Classical spins with compass and single-ion terms on the 1/5-depleted square lattice, with J₁, K₁, J₁′ and A

The infinite 1/5-depleted square lattice consists of the integer points (x, y) with x + 2y not divisible by 5, with metric R² = x² + y². Each site has a classical unit vector S in three dimensions, and each pair of class 1 has the energy J₁ S·S′ + K₁(n·S)(n·S′) and each pair of class 1′ has the energy J₁′ S·S′. For the separation (x, y) from S to S′, n is the shortest integer vector along (x, y, 0). Each site adds A S_z².

class | R² | example | pairs per site
1 | 1 | (1,0) to (2,0) | 1
1′ | 1 | (0,1) to (1,1) | 1/2

Bound the ground-state energy per site, E₀, for (J₁, K₁, J₁′, A) = (4, −6, −3, −3), (−2, 4, 2, 1), (6, −6, 3, −1) and (−2, 1, 1, −1).

The Luttinger–Tisza method relaxes |S| = 1 on every site to ⟨|S|²⟩ = 1 on average. The energy is then a quadratic form in Fourier modes, so E₀ ≥ min λ(k), where λ is the lowest eigenvalue of Λ = ½ Σ M e^(ik·r), summed over the separations r from one sublattice to another, with M the matrix of a bond S·MS′ (and twice the single-ion matrix at r = 0). Here k·r = ux + vy, and the sublattices are those of (0,1), (0,2), (1,0) and (1,1). The nonzero upper entries are
Λ(1x,2x) = Λ(1z,2z) = Λ(3x,4x) = Λ(3z,4z) = (1/2)J₁ e^(iv)
Λ(1x,3x) = Λ(2x,4x) = (1/2)J₁ e^(−iu) + (1/2)K₁ e^(−iu)
Λ(1x,4x) = Λ(1y,4y) = Λ(1z,4z) = (1/2)J₁′ e^(iu)
Λ(1y,2y) = Λ(3y,4y) = (1/2)J₁ e^(iv) + (1/2)K₁ e^(iv)
Λ(1y,3y) = Λ(1z,3z) = Λ(2y,4y) = Λ(2z,4z) = (1/2)J₁ e^(−iu)
Λ(1z,1z) = Λ(2z,2z) = Λ(3z,3z) = Λ(4z,4z) = A
Λ(2x,3x) = Λ(2y,3y) = Λ(2z,3z) = (1/2)J₁′ e^(iv)

Symmetric points of the zone, with some exact eigenvalues, are:
k₁ = (0°, 0°): (−K₁ − J₁′)/2 (×2), (J₁′ − 2J₁ − K₁)/2 (×2), (K₁ − J₁′)/2 (×2), (2A − J₁′)/2 (×2), (J₁′ + 2A − 2J₁)/2, (2J₁ + K₁ + J₁′)/2 (×2), (2J₁ + J₁′ + 2A)/2
k₂ = (36°, 72°): (2A − J₁′)/2, (J₁′ + 2A)/2, and ten more
k₃ = (108°, 36°): (−2J₁ − K₁ − J₁′)/2 (×2), (2A − 2J₁ − J₁′)/2, (J₁′ − K₁)/2 (×2), (2J₁ + K₁ − J₁′)/2 (×2), (K₁ + J₁′)/2 (×2), (2J₁ − J₁′ + 2A)/2, (J₁′ + 2A)/2 (×2)

For (4, −6, −3, −3), the largest singular value of M is 4 in class 1 and 3 in class 1′, and the single-ion term is at least −3, so term by term E₀ ≥ −4 − (1/2)·3 − 3 = −17/2.
In floating point, λ = −17/2, −7.2720, −11/2 at the symmetric points. The least found is −17/2, at k₁.
Collinear spins with periods (2,−1), (1,2), pointing along [0,0,1] at (1,0), (0,2); [0,0,−1] at (0,1), (1,1), have energies per site, coupling by coupling, of (−4, 0, −3/2, −3) and E = −17/2. So E₀ = −17/2.

For (−2, 4, 2, 1), the largest singular value of M is 2 in class 1 and 2 in class 1′, and the single-ion term is at least 0, so term by term E₀ ≥ −2 − (1/2)·2 = −3.
Here λ = −3, −2.2361, −2 at the symmetric points. The least found is −3, at k₁.
Collinear spins with periods (2,−1), (1,2), pointing along [0,1,0] at (1,0), (0,1); [0,−1,0] at (1,1), (0,2), have energies (0, −2, −1, 0) and E = −3. So E₀ = −3.

For (6, −6, 3, −1), the largest singular value of M is 6 in class 1 and 3 in class 1′, and the single-ion term is at least −1, so term by term E₀ ≥ −6 − (1/2)·3 − 1 = −17/2.
Here λ = −11/2, −7.1847, −17/2 at the symmetric points. The least found is −17/2, at k₃.
Collinear spins with periods (3,1), (−1,3), pointing along [0,0,1] at (1,0), (0,1), (3,0), (2,1); [0,0,−1] at (2,0), (1,1), (0,2), (2,2), have energies (−6, 0, −3/2, −1) and E = −17/2. So E₀ = −17/2.

For (−2, 1, 1, −1), the largest singular value of M is 2 in class 1 and 1 in class 1′, and the single-ion term is at least −1, so term by term E₀ ≥ −2 − (1/2)·1 − 1 = −7/2.
Here λ = −5/2, −3.0616, −7/2 at the symmetric points. The least found is −7/2, at k₃.
Collinear spins with periods (3,1), (−1,3), pointing along [0,0,−1] at (1,0), (2,0), (1,1), (2,1); [0,0,1] at (0,1), (0,2), (3,0), (2,2), have energies (−2, 0, −1/2, −1) and E = −7/2. So E₀ = −7/2.